A stack of two layers of electrons

Fermions with the Coulomb interaction fill parallel planes, each with density 1/(πr_s²) and a neutralizing background in that plane, with no tunnelling. In Hartree units, we bound the ground-state energy per particle, ε, for d = 20, 30 and 80.

Layer | Height z | Charge | r_s | Flavours | Principal masses
1 | 0 | −1 | 40 | 2 | 5, 25
2 | d | −1 | 50 | 1 | 2, 18

Bounds on ε are rounded outwards (lower ones down, upper ones up). Gaps and the trial's gain come from the printed numbers.

A layer with ν flavours has kinetic energy at least t = 1/(ν m r_s²), and its Fermi sea has the exchange energy −8/(3π√ν r_s), with m the masses' geometric mean and exchange reduced by the ellipse. From above, each layer is independently a sea, a polarized sea or a crystal (a polarized determinant of Gaussians on a triangular lattice). Let x be its share of the particles.

Layer | Share x | t | Exchange | Best state | Kinetic | Potential
1 | 25/41 | 0.0000280 | −0.0144 | crystal | 0.000649 | −0.02706
2 | 16/41 | 0.0000667 | −0.0158 | crystal | 0.000692 | −0.02146
So Σxt = 0.00004 and ε ≤ −0.0242.

From below (Onsager, Lieb–Narnhofer), smear each charge of layer i, and its background, over a ball of radius Rᵢ, and let zᵢⱼ be the layers' distances. By Newton's theorem that can only lower repulsion. The smeared energy is positive, once the self-energies 3x/(5R) are added. A sheet's potential is −2πn|z|, so unsmearing the backgrounds costs xᵢ⟨|zᵢⱼ + h − h′| − zᵢⱼ⟩/r_s,j² for each ordered pair of layers, h and h′ being heights in their balls. Within a layer that's 18xR/(35r_s²). For hollow shells 3/5 and 18/35 become 1/2 and 2/3.

d = 20 | 1 | 2
R | 36 | 37
R/r_s | 0.90 | 0.74
self-energy | 0.01016 | 0.00633
own background | 0.00706 | 0.00297
The overlap 1–2 (36 + 37 > 20) costs 0.00244. So ε ≥ 0.00004 − 0.01649 − 0.01003 − 0.00244, which certifies −0.0290.

d = 30 | 1 | 2
R | 38 | 40
R/r_s | 0.95 | 0.80
self-energy | 0.00963 | 0.00585
own background | 0.00745 | 0.00321
The overlap 1–2 (38 + 40 > 30) costs 0.00126. So ε ≥ 0.00004 − 0.01548 − 0.01066 − 0.00126, which certifies −0.0274.

d = 80 | 1 | 2
R | 43 | 54
R/r_s | 1.1 | 1.1
self-energy | 0.00851 | 0.00434
own background | 0.00843 | 0.00434
The overlap 1–2 costs less than 0.00001. So ε ≥ 0.00004 − 0.01285 − 0.01277 − 0.00001, which certifies −0.0256.

ε ≥ | d = 20 | d = 30 | d = 80
equal shells | −0.0303 (R = 29) | −0.0286 (R = 31) | −0.0268 (R = 37)
unequal shells | −0.0303 | −0.0286 | −0.0266
unequal balls | −0.0290 | −0.0274 | −0.0256
best gap/0.0242, the trial's gain over Σxt | 20% | 13% | 5.8%